Anticommuting sets for the XY model in a field on an open chain of three sites

Each site has a spin ½ with Pauli matrices X, Y, Z, and a string is a product of these. Enclose the lowest eigenvalue E₀ of
  (a) H = −2X₁X₂ − 2X₂X₃ − 2Y₁Y₂ − 2Y₂Y₃ − 2Z₁ − 3Z₂ − 2Z₃
  (b) H = −3X₁X₂ − 3X₂X₃ + 2Y₁Y₂ + 2Y₂Y₃ − Z₁ − 3Z₂ − Z₃
  (c) H = 3X₁X₂ + 3X₂X₃ − 3Y₁Y₂ − 3Y₂Y₃ − X₁ − X₂ − X₃

Bounds are rounded outwards (lower ones down, upper ones up). Percentages come from the rounded numbers as printed.

(a) Giving each term its own lowest eigenvalue, E₀ ≥ −15. These terms anticommute:
  X₁X₂ with Y₂Y₃, Z₁, Z₂
  X₂X₃ with Y₁Y₂, Z₂, Z₃
  Y₁Y₂ with Z₁, Z₂
  Y₂Y₃ with Z₂, Z₃
A sum Σ aP of mutually anticommuting strings squares to Σ a², so it is at least −√(Σ a²). Splitting the terms into such groups,
  −2Z₁ − 2X₁X₂ ≥ −√(4 + 4) = −2√2
  −3Z₂ − 2Y₁Y₂ − 2X₂X₃ ≥ −√(9 + 4 + 4) = −√17
  −2Z₃ − 2Y₂Y₃ ≥ −√(4 + 4) = −2√2
and E₀ ≥ −4√2 − √17 ≥ −9.7800.

Putting a = ⟨P⟩ gives Σ⟨P⟩² ≤ 1 on any such set. These inequalities can be added with weights, even where the sets overlap. The weighted sets
  2 × {X₁X₂, Z₁}
  3 × {X₂X₃, Y₁Y₂, Z₂}
  1 × {X₁X₂, Y₂Y₃, Z₂}
  2 × {Y₂Y₃, Z₃}
add up to 3⟨X₁X₂⟩² + 3⟨X₂X₃⟩² + 3⟨Y₁Y₂⟩² + 3⟨Y₂Y₃⟩² + 2⟨Z₁⟩² + 4⟨Z₂⟩² + 2⟨Z₃⟩² ≤ 8. By Cauchy–Schwarz, with each squared coupling divided by its coefficient in that sum,
  ⟨H⟩² ≤ 8·(4/3 + 4/3 + 4/3 + 4/3 + 4/2 + 9/4 + 4/2) = 278/3,
so E₀ ≥ −9.6264.

For an upper bound, take the state (unnormalized, with Z = 1 on ↑):
  5|↑↑↓⟩ + 6|↑↓↑⟩ + 5|↓↑↑⟩ on sites 1, 2 and 3, with ⟨Z₁⟩ = ⟨Z₃⟩ = 18/43, ⟨Z₂⟩ = 7/43, ⟨X₁X₂⟩ = ⟨Y₁Y₂⟩ = ⟨X₂X₃⟩ = ⟨Y₂Y₃⟩ = 30/43
This gives ⟨H⟩ = −2·(30/43) − 2·(30/43) − 2·(30/43) − 2·(30/43) − 2·(18/43) − 3·(7/43) − 2·(18/43) = −333/43 ≤ −7.7441.

Hence −9.6264 ≤ E₀ ≤ −7.7441, a gap of 24% of the trial energy's depth below the spectrum's mean (at 0). Numerically (uncertified) E₀ ≈ −7.7446, so the lower bound has over 99% of the slack. In the numerical ground state the sets have Σ⟨P⟩² ≈ 0.66, 1.00, 1.00, 0.66. Equality in the bound would need, among other things, ⟨Z₂⟩ ≈ 0.62, ⟨Z₁⟩ ≈ 0.83 and ⟨Z₃⟩ ≈ 0.83, where that state has 0.17, 0.41 and 0.41.

(b) Term by term, E₀ ≥ −15. Grouping the terms,
  −Z₁ − 3X₁X₂ ≥ −√(1 + 9) = −√10
  −3Z₂ + 2Y₁Y₂ − 3X₂X₃ ≥ −√(9 + 4 + 9) = −√22
  −Z₃ + 2Y₂Y₃ ≥ −√(1 + 4) = −√5
and E₀ ≥ −√5 − √10 − √22 ≥ −10.0888.

The weighted sets
  2 × {X₁X₂, Z₁}
  5 × {X₂X₃, Y₁Y₂, Z₂}
  2 × {X₂X₃, Z₃}
  5 × {X₁X₂, Y₂Y₃, Z₂}
add up to 7⟨X₁X₂⟩² + 7⟨X₂X₃⟩² + 5⟨Y₁Y₂⟩² + 5⟨Y₂Y₃⟩² + 2⟨Z₁⟩² + 10⟨Z₂⟩² + 2⟨Z₃⟩² ≤ 14. By Cauchy–Schwarz,
  ⟨H⟩² ≤ 14·(9/7 + 9/7 + 4/5 + 4/5 + 1/2 + 9/10 + 1/2) = 85,
so E₀ ≥ −√85 ≥ −9.2196.

For an upper bound, take the state:
  7|↑↑↑⟩ + 3|↑↓↓⟩ + |↓↑↓⟩ + 3|↓↓↑⟩ on sites 1, 2 and 3, with ⟨Z₁⟩ = ⟨Z₃⟩ = ⟨X₁X₂⟩ = ⟨X₂X₃⟩ = 12/17, ⟨Z₂⟩ = 8/17, ⟨Y₁Y₂⟩ = ⟨Y₂Y₃⟩ = −9/17
This gives ⟨H⟩ = −3·(12/17) − 3·(12/17) + 2·(−9/17) + 2·(−9/17) − 12/17 − 3·(8/17) − 12/17 = −156/17 ≤ −9.1764.

Hence −9.2196 ≤ E₀ ≤ −9.1764, a gap of 0.47% of the trial energy's depth below the spectrum's mean (at 0). Numerically E₀ ≈ −9.1867, so the lower bound has 76% of the slack. In the ground state the sets have Σ⟨P⟩² ≈ 0.99, 1.00, 0.99, 1.00. Equality in the bound would need, among other things, ⟨Y₁Y₂⟩ ≈ −0.61, ⟨Y₂Y₃⟩ ≈ −0.61 and ⟨Z₁⟩ ≈ 0.76, where that state has −0.55, −0.55 and 0.73.

(c) Term by term, E₀ ≥ −15. These terms anticommute:
  X₁X₂ with Y₂Y₃
  X₂X₃ with Y₁Y₂
  Y₁Y₂ with X₁, X₂
  Y₂Y₃ with X₂, X₃
Grouping the terms,
  3X₁X₂ − 3Y₂Y₃ ≥ −√(9 + 9) = −3√2
  −3Y₁Y₂ + 3X₂X₃ ≥ −√(9 + 9) = −3√2
  −X₁ − X₂ − X₃ ≥ −3 (term by term)
and E₀ ≥ −3 − 6√2 ≥ −11.4853.

The weighted sets
  2 × {Y₁Y₂, X₁}
  1 × {Y₁Y₂, X₂}
  6 × {X₂X₃, Y₁Y₂}
  6 × {X₁X₂, Y₂Y₃}
  1 × {Y₂Y₃, X₂}
  2 × {Y₂Y₃, X₃}
add up to 6⟨X₁X₂⟩² + 6⟨X₂X₃⟩² + 9⟨Y₁Y₂⟩² + 9⟨Y₂Y₃⟩² + 2⟨X₁⟩² + 2⟨X₂⟩² + 2⟨X₃⟩² ≤ 18. By Cauchy–Schwarz,
  ⟨H⟩² ≤ 18·(9/6 + 9/6 + 9/9 + 9/9 + 1/2 + 1/2 + 1/2) = 117,
so E₀ ≥ −3√13 ≥ −10.8167.

For an upper bound, take the state:
  3|↑↑↑⟩ + 2|↑↑↓⟩ − 2|↑↓↓⟩ + 2|↓↑↑⟩ − 2|↓↓↑⟩ − 3|↓↓↓⟩ on sites 1, 2 and 3, with ⟨X₁⟩ = ⟨X₃⟩ = ⟨Y₁Y₂⟩ = ⟨Y₂Y₃⟩ = 12/17, ⟨X₂⟩ = −8/17, ⟨X₁X₂⟩ = ⟨X₂X₃⟩ = −12/17
This gives ⟨H⟩ = 3·(−12/17) + 3·(−12/17) − 3·(12/17) − 3·(12/17) − 12/17 + 8/17 − 12/17 = −160/17 ≤ −9.4117.

Hence −10.8167 ≤ E₀ ≤ −9.4117, a gap of 15% of the trial energy's depth below the spectrum's mean (at 0). Numerically E₀ ≈ −9.4188, so the lower bound has over 99% of the slack. In the ground state the sets have Σ⟨P⟩² ≈ 1.00, 0.73, 1.00, 1.00, 0.73, 1.00. Equality in the bound would need, among other things, ⟨X₂⟩ ≈ 0.83, ⟨X₁X₂⟩ ≈ −0.83 and ⟨X₂X₃⟩ ≈ −0.83, where that state has −0.52, −0.73 and −0.73.